H₄³⁺ as a chain with a short middle bond: a two-sided bound from Temple's inequality, with the next level bounded by Sturmians

An electron moves around these fixed nuclei, with positions (x, y, z) in bohr:
  1: charge 1 at (0, 0, −2.16)
  2: charge 1 at (0, 0, −0.6)
  3: charge 1 at (0, 0, 0.6)
  4: charge 1 at (0, 0, 2.16)
E is the ground-state energy. In atomic units, without the constant repulsion between the nuclei, H = −∇²/2 + V, where V is the sum over the nuclei of −(charge)/(distance from the nucleus). Write Δ for ∇².
A variational calculation with many Gaussians gives E ≈ −2.3395 (computed). It guides the search, but the proof does not rely on it. The task is to bound E from both sides, without a basis set. Proved bounds are rounded outwards at each step, and the window comes from the printed bounds.

Let E₁ be the next level among states that are even in x, y and z, as the lowest one is. On these states (H − E)(H − E₁) ≥ 0, as no level lies between. For a trial state with mean ⟨H⟩ < E₁ and variance σ² = ⟨H²⟩ − ⟨H⟩², that gives
  ⟨H⟩ − σ²/(E₁ − ⟨H⟩) ≤ E ≤ ⟨H⟩ (Temple's inequality).
E₁ may be replaced by a proved lower bound that is still above ⟨H⟩, but not by a variational estimate, which is too high. So first bound E₁ from below.

Let T = (k² − ∇²)/2. By the Birman–Schwinger principle, H has as many levels below −k²/2 as −kT⁻¹V has eigenvalues above k. For one nucleus of charge Z, that operator's eigenvalues are Z/n, and its eigenfunctions are the Sturmians of shell n, which are hydrogen-like orbitals that all have the exponent k. Keep the shells n ≤ N on each nucleus, and raise its other eigenvalues to Z/(N + 1). In the inner product ⟨f|T|g⟩, that gives
  −kT⁻¹V ≤ C + F,
where the number C is the sum of Z/(N + 1) over the nuclei, and F is the sum of Z(1/n − 1/(N + 1)) times the projection on each shell that is kept. F has finite rank, so its eigenvalues are those of a small matrix of the Sturmians' overlaps. These are polynomials times exponentials, such as (1 + kR) exp(−kR) for two 1s Sturmians a distance R apart. If C plus F's second largest eigenvalue on these states is at most k, then E₁ ≥ −k²/2. Each step tries one more shell on each group of nuclei, up to N = 3, and keeps the best if it gains enough. Here are the smallest such k, rounded up, as shells are added, where N is listed for the groups of nuclei {1, 4} and {2, 3}:
  N | size of the matrix | C | k | F's two largest eigenvalues | −k²/2, rounded down
  1, 1 | 2 | 2.000 | 2.48 | 0.626, 0.476 | −3.08
  2, 1 | 4 | 1.667 | 2.25 | 0.749, 0.582 | −2.54
  1, 2 | 4 | 1.667 | 2.19 | 0.916, 0.522 | −2.40 (kept)
  2, 2 | 6 | 1.333 | 2 | 1.037, 0.661 | −2.00 (kept)
  1, 3 | 8 | 1.500 | 2.09 | 1.092, 0.590 | −2.19
  3, 2 | 10 | 1.167 | 1.9 | 1.173, 0.733 | −1.81 (kept)
  2, 3 | 10 | 1.167 | 1.9 | 1.231, 0.730 | −1.81
  3, 3 | 14 | 1.000 | 1.81 | 1.374, 0.804 | −1.64 (kept)
At k = 1.81, the condition was verified in interval arithmetic, which proves E₁ ≥ −1.64.

Terms that are alike share a coefficient, and are written as sums:
  Σ is over all the nuclei
  Σ_A is over nuclei 1 and 4
  Σ_B is over nuclei 2 and 3
  Σ_K is over the pair (2, 3), 1.2 apart
  Σ_L is over the pairs (1, 2) and (4, 3), 1.6 apart
Inside a sum, a is the electron's distance from the first nucleus and b from the second. So |∇a| = 1 and Δa = 2/a, and c = ∇a·∇b is the cosine of the angle between the directions to the two nuclei. Also r² = x² + y² + z².

Now take ψ = P, with P a combination of Slater-like functions, so that Hψ = VP − ΔP/2. The variance is the mean square of Hψ/ψ − ⟨H⟩, the deviation of the local energy. The tables of regions show where that is large, but do not steer the search. Each round scans a fixed list of functions, with exponents and constants sized from the variational calculation, skipping any that are nearly combinations of those in use. Of the candidates that do not raise ⟨H⟩ too far, it keeps the one that gives the least σ². The others shown are sampled afterwards, favouring a low σ² or ⟨H⟩ but leaving out near-ties with the one kept. These rounds are only computed, and the last state is then treated rigorously.

Using the computed E, draw an exponent at random near 0.9√(−2E), and round it. Start with equal orbitals on all the nuclei, P = Σ(exp(−2a)).
Then ⟨H⟩ ≈ −2.07 and σ² ≈ 2.1. Temple's correction is about 2.1/0.43 ≈ 4.9.

Round 1. The variance comes from these regions:
  region | probability | share of σ² | mean deviation there
  within 0.5 of nucleus 1 or 4 | 12% | 56% | 1.9
  within 0.5 of nucleus 2 or 3 | 16% | 32% | 0.7
  in between | 71% | 12% | −0.5
  over 2 from every nucleus | 1% | under 0.5% | −0.5
Some of the candidates have these Laplacians:
  f = Σ_K(b exp(−2a) + a exp(−2b)), Δf = Σ_K((2/b − 4b/a + 4b − 4c) exp(−2a) + (2/a − 4a/b + 4a − 4c) exp(−2b)).
  f = Σ_K((a + b) exp(−a − b)), Δf = Σ_K((2/a + 2/b − 8 − 2a/b − 2b/a + 2a + 2b − 4c + 2ac + 2bc) exp(−a − b)).
  f = Σ_A(a² exp(−3a)), Δf = Σ_A((6 − 18a + 9a²) exp(−3a)).
  f = Σ_L((a + b) exp(−a − b)), Δf = Σ_L((2/a + 2/b − 8 − 2a/b − 2b/a + 2a + 2b − 4c + 2ac + 2bc) exp(−a − b)).
  f = Σ_L(exp(−2a)/(3 + b)), Δf = Σ_L((−4/(a(3 + b)) + 4/(3 + b) − 2/(b(3 + b)²) + 4c/(3 + b)² + 2/(3 + b)³) exp(−2a)).
  f = Σ_L(ab exp(−1.5a − 1.5b)), Δf = Σ_L((2a/b + 2b/a − 6a − 6b + 2c + 4.5ab − 3ac − 3bc + 4.5abc) exp(−1.5a − 1.5b)).
With the coefficients that minimize σ² for each of the 81 candidates, the results include:
  function | its coefficient | ⟨H⟩ | σ²
  Σ_K(b exp(−2a) + a exp(−2b)) | 0.91 | −2.204 | 1.64
  Σ_K((a + b) exp(−a − b)) | 3.7 | −2.305 | 0.171
  Σ_A(a² exp(−3a)) | 4.1 | −2.012 | 0.693
  Σ_L((a + b) exp(−a − b)) | 2.9 | −2.191 | 0.154
  Σ_L(exp(−2a)/(3 + b)) | −2.5 | −2.200 | 1.86
  Σ_L(ab exp(−1.5a − 1.5b)) | 5.6 | −2.194 | 0.171
Keep Σ_L((a + b) exp(−a − b)). Rounded, P = Σ(exp(−2a)) + 3 Σ_L((a + b) exp(−a − b)).
Then ⟨H⟩ ≈ −2.19 and σ² ≈ 0.15. Temple's correction is about 0.15/0.55 ≈ 0.27.

Round 2. The variance comes from these regions:
  region | probability | share of σ² | mean deviation there
  within 0.5 of nucleus 1 or 4 | 6% | 12% | 0.4
  within 0.5 of nucleus 2 or 3 | 9% | 25% | −0.6
  in between | 81% | 61% | 0.03
  over 2 from every nucleus | 4% | 2% | 0.21
Some of the candidates have these Laplacians:
  f = Σ_K(exp(−a − b)), Δf = Σ_K((−2/a − 2/b + 2 + 2c) exp(−a − b)).
  f = Σ_A(a² exp(−6a)), Δf = Σ_A((6 − 36a + 36a²) exp(−6a)).
  f = Σ_L(b exp(−2a)), Δf = Σ_L((2/b − 4b/a + 4b − 4c) exp(−2a)).
With the coefficients that minimize σ² for each of the 80 candidates, the results include:
  function | its coefficient | ⟨H⟩ | σ²
  Σ_K(exp(−a − b)) | 8.7 | −2.313 | 0.0586
  Σ_A(a² exp(−6a)) | 1.7 | −2.190 | 0.152
  Σ_K(b exp(−2a) + a exp(−2b)) | 0.24 | −2.201 | 0.148
  Σ_L(b exp(−2a)) | −0.36 | −2.251 | 0.111
Keep Σ_K(exp(−a − b)). Rounded, P = Σ(exp(−2a)) + 3 Σ_L((a + b) exp(−a − b)) + 9 Σ_K(exp(−a − b)).
Then ⟨H⟩ ≈ −2.314 and σ² ≈ 0.059. Temple's correction is about 0.059/0.67 ≈ 0.088.

Round 3. The variance comes from these regions:
  region | probability | share of σ² | mean deviation there
  within 0.5 of nucleus 1 or 4 | 3% | 8% | 0.21
  within 0.5 of nucleus 2 or 3 | 15% | 28% | −0.09
  in between | 79% | 61% | within ±0.005
  over 2 from every nucleus | 3% | 3% | 0.19
Some of the candidates have these Laplacians:
  f = Σ_A(exp(−2a)/(3 + a)), Δf = Σ_A((−4/(a(3 + a)) + 4/(3 + a) − 2/(a(3 + a)²) + 4/(3 + a)² + 2/(3 + a)³) exp(−2a)).
  f = Σ_L(exp(−a − 2b)), Δf = Σ_L((−2/a − 4/b + 5 + 4c) exp(−a − 2b)).
  f = Σ_L(exp(−1.5a − 1.5b)), Δf = Σ_L((−3/a − 3/b + 4.5 + 4.5c) exp(−1.5a − 1.5b)).
  f = Σ_K(exp(−1.5a − 1.5b)), Δf = Σ_K((−3/a − 3/b + 4.5 + 4.5c) exp(−1.5a − 1.5b)).
  f = Σ_L(ab exp(−3a − 3b)), Δf = Σ_L((2a/b + 2b/a − 6a(2 + c) − 6b(2 + c) + 2c + 18ab(1 + c)) exp(−3a − 3b)).
With the coefficients that minimize σ² for each of the 79 candidates, the results include:
  function | its coefficient | ⟨H⟩ | σ²
  Σ_A(exp(−2a)/(3 + a)) | −1.0 | −2.315 | 0.0528
  Σ_L(exp(−a − 2b)) | 5.9 | −2.324 | 0.0342
  Σ_L(exp(−1.5a − 1.5b)) | 11 | −2.324 | 0.0311
  Σ_K(exp(−1.5a − 1.5b)) | −7.7 | −2.328 | 0.0397
  Σ_L(ab exp(−3a − 3b)) | 32 | −2.316 | 0.0471
Keep Σ_L(exp(−1.5a − 1.5b)). Rounded, P = Σ(exp(−2a)) + 5 Σ_L((a + b) exp(−a − b)) + 20 Σ_K(exp(−a − b)) + 11 Σ_L(exp(−1.5a − 1.5b)).
Then ⟨H⟩ ≈ −2.326 and σ² ≈ 0.032. Temple's correction is about 0.032/0.69 ≈ 0.046.

Round 4. The variance comes from these regions:
  region | probability | share of σ² | mean deviation there
  within 0.5 of nucleus 1 or 4 | 3% | 6% | 0.24
  within 0.5 of nucleus 2 or 3 | 17% | 27% | −0.02
  in between | 78% | 64% | −0.01
  over 2 from every nucleus | 2% | 3% | 0.14
Some of the candidates have these Laplacians:
  f = z² exp(−3√(1 + r²)), Δf = (2 + 9r²z²/(1 + r²) + 3r²z²/((1 + r²)√(1 + r²)) − 21z²/√(1 + r²)) exp(−3√(1 + r²)).
  f = Σ_K((a − b)² exp(−a − b)), Δf = Σ_K((4(a − b)/a − 2(a − b)²/a − 4(a − b)/b − 2(a − b)²/b + 4(1 − c) + 2(1 + c)(a − b)²) exp(−a − b)).
  f = Σ_L(exp(−0.4a − 1.6b)), Δf = Σ_L((−0.8/a − 3.2/b + 0.16(17 + 8c)) exp(−0.4a − 1.6b)).
  f = exp(−3√(3 + r²)), Δf = (9r²/(3 + r²) + 3r²/((3 + r²)√(3 + r²)) − 9/√(3 + r²)) exp(−3√(3 + r²)).
With the coefficients that minimize σ² for each of the 78 candidates, the results include:
  function | its coefficient | ⟨H⟩ | σ²
  Σ_K((a + b) exp(−a − b)) | 3.3 | −2.3358 | 0.0160
  Σ_L(ab exp(−3a − 3b)) | −25 | −2.3250 | 0.0307
  z² exp(−3√(1 + r²)) | 30 | −2.3287 | 0.0244
  Σ_K((a − b)² exp(−a − b)) | 1.5 | −2.3263 | 0.0266
  Σ_L(exp(−0.4a − 1.6b)) | 3.6 | −2.3289 | 0.0224
  exp(−3√(3 + r²)) | 110 | −2.3271 | 0.0285
Keep Σ_K((a + b) exp(−a − b)). Rounded, P = Σ(exp(−2a)) + 2.4 Σ_L((a + b) exp(−a − b)) + 14 Σ_K(exp(−a − b)) + 9 Σ_L(exp(−1.5a − 1.5b)) + 3 Σ_K((a + b) exp(−a − b)).
Then ⟨H⟩ ≈ −2.335 and σ² ≈ 0.016. Temple's correction is about 0.016/0.70 ≈ 0.023.

Round 5. The variance comes from these regions:
  region | probability | share of σ² | mean deviation there
  within 0.5 of nucleus 1 or 4 | 2% | 31% | 0.32
  within 0.5 of nucleus 2 or 3 | 17% | 29% | −0.08
  in between | 78% | 36% | within ±0.005
  over 2 from every nucleus | 3% | 4% | 0.15
Some of the candidates have these Laplacians:
  f = z² exp(−2√(1 + r²))/(1 + r²), Δf = (2/(1 + r²) − 14z²/((1 + r²)√(1 + r²)) − 14z²/(1 + r²)² + 4r²z²/(1 + r²)² + 10r²z²/((1 + r²)²√(1 + r²)) + 8r²z²/(1 + r²)³) exp(−2√(1 + r²)).
  f = Σ_A(a exp(−6a)), Δf = Σ_A((2/a − 24 + 36a) exp(−6a)).
  f = Σ_B(exp(−2a)), Δf = Σ_B((4 − 4/a) exp(−2a)).
With the coefficients that minimize σ² for each of the 77 candidates, the results include:
  function | its coefficient | ⟨H⟩ | σ²
  z² exp(−2√(1 + r²))/(1 + r²) | 12 | −2.3382 | 0.00963
  Σ_L(exp(−0.4a − 1.6b)) | 3.8 | −2.3385 | 0.00268
  Σ_A(a exp(−6a)) | 0.40 | −2.3357 | 0.0155
  Σ_A(a² exp(−6a)) | 2.6 | −2.3356 | 0.0152
  Σ_K(b exp(−2a) + a exp(−2b)) | 1.1 | −2.3380 | 0.00387
  Σ_B(exp(−2a)) | 2.0 | −2.3378 | 0.00426
Keep Σ_L(exp(−0.4a − 1.6b)). Rounded, P = Σ(exp(−2a)) + 2.2 Σ_L((a + b) exp(−a − b)) + 15 Σ_K(exp(−a − b)) + 6 Σ_L(exp(−1.5a − 1.5b)) + 4.7 Σ_K((a + b) exp(−a − b)) + 4 Σ_L(exp(−0.4a − 1.6b)).
Then ⟨H⟩ ≈ −2.3385 and σ² ≈ 0.0027. Temple's correction is about 0.0027/0.70 ≈ 0.0039.

Round 6. The variance comes from these regions:
  region | probability | share of σ² | mean deviation there
  within 0.5 of nucleus 1 or 4 | 2% | 7% | −0.09
  within 0.5 of nucleus 2 or 3 | 18% | 20% | within ±0.005
  in between | 78% | 53% | −0.002
  over 2 from every nucleus | 2% | 20% | 0.14
Some of the candidates have these Laplacians:
  f = Σ_K(ab exp(−a − b)), Δf = Σ_K((2a/b + 2b/a − 4a − 4b + 2c + 2ab − 2ac − 2bc + 2abc) exp(−a − b)).
  f = Σ_L(exp(−2a)/(1 + b)), Δf = Σ_L((−4/(a(1 + b)) + 4/(1 + b) − 2/(b(1 + b)²) + 4c/(1 + b)² + 2/(1 + b)³) exp(−2a)).
  f = Σ_L(exp(−a − b)), Δf = Σ_L((−2/a − 2/b + 2 + 2c) exp(−a − b)).
With the coefficients that minimize σ² for each of the 74 candidates, the results include:
  function | its coefficient | ⟨H⟩ | σ²
  Σ_B(exp(−2a)) | −0.71 | −2.33867 | 0.00250
  Σ_A(a² exp(−6a)) | 1.2 | −2.33852 | 0.00257
  Σ_K(ab exp(−a − b)) | −2.7 | −2.33905 | 0.00141
  Σ_L(exp(−2a)/(1 + b)) | −9.9 | −2.33887 | 0.00200
  Σ_L(exp(−a − b)) | 11 | −2.33940 | 5.40×10⁻⁴
  Σ_L(exp(−a − 2b)) | −14 | −2.33914 | 8.87×10⁻⁴
Keep Σ_L(exp(−a − b)). Rounded, P = Σ(exp(−2a)) − 0.8 Σ_L((a + b) exp(−a − b)) + 13.6 Σ_K(exp(−a − b)) − 9.2 Σ_L(exp(−1.5a − 1.5b)) + 4.7 Σ_K((a + b) exp(−a − b)) + 3.6 Σ_L(exp(−0.4a − 1.6b)) + 11.2 Σ_L(exp(−a − b)).
Then ⟨H⟩ ≈ −2.33940 and σ² ≈ 5.5×10⁻⁴. Temple's correction is about 5.5×10⁻⁴/0.70 ≈ 7.9×10⁻⁴.

Round 7. The variance comes from these regions:
  region | probability | share of σ² | mean deviation there
  within 0.5 of nucleus 1 or 4 | 2% | 28% | −0.02
  within 0.5 of nucleus 2 or 3 | 18% | 23% | 0.004
  in between | 78% | 42% | −0.001
  over 2 from every nucleus | 2% | 7% | 0.031
Some of the candidates have these Laplacians:
  f = Σ_K((a + b)² exp(−a − b)), Δf = Σ_K((4(a + b)/a − 2(a + b)²/a + 4(a + b)/b − 2(a + b)²/b + 4(1 + c) − 8(1 + c)(a + b) + 2(1 + c)(a + b)²) exp(−a − b)).
  f = Σ_B(exp(−6a)), Δf = Σ_B((36 − 12/a) exp(−6a)).
  f = Σ_B(a³ exp(−2a)), Δf = Σ_B((12a − 16a² + 4a³) exp(−2a)).
With the coefficients that minimize σ² for each of the 68 candidates, the results include:
  function | its coefficient | ⟨H⟩ | σ²
  Σ_K((a + b)² exp(−a − b)) | −0.10 | −2.33942 | 5.12×10⁻⁴
  Σ_L(b exp(−2a)) | −0.16 | −2.33939 | 3.58×10⁻⁴
  Σ_B(exp(−6a)) | 0.015 | −2.33940 | 5.33×10⁻⁴
  Σ_L(exp(−a − 2b)) | −6.5 | −2.33942 | 2.60×10⁻⁴
  Σ_K(ab exp(−a − b)) | −0.88 | −2.33942 | 4.36×10⁻⁴
  Σ_B(a³ exp(−2a)) | −0.068 | −2.33942 | 5.09×10⁻⁴
Keep Σ_L(exp(−a − 2b)). Rounded, P = Σ(exp(−2a)) − 0.35 Σ_L((a + b) exp(−a − b)) + 13.4 Σ_K(exp(−a − b)) − 2.8 Σ_L(exp(−1.5a − 1.5b)) + 4.5 Σ_K((a + b) exp(−a − b)) + 7.1 Σ_L(exp(−0.4a − 1.6b)) + 8.4 Σ_L(exp(−a − b)) − 6.5 Σ_L(exp(−a − 2b)).
Then ⟨H⟩ ≈ −2.33942 and σ² ≈ 2.6×10⁻⁴. Temple's correction is about 2.6×10⁻⁴/0.70 ≈ 3.7×10⁻⁴.
One more round still finds a gain, but only seven rounds were planned, so stop here.

For the last state kept, integration with interval arithmetic on boxes, with separate bounds at the nuclei and far away, gives −2.339432 ≤ ⟨H⟩ ≤ −2.339400 and σ² ≤ 2.66×10⁻⁴. Temple's correction is at most 2.66×10⁻⁴/0.699 ≤ 3.81×10⁻⁴, which proves −2.339813 ≤ E ≤ −2.339400, a window of 4.1×10⁻⁴.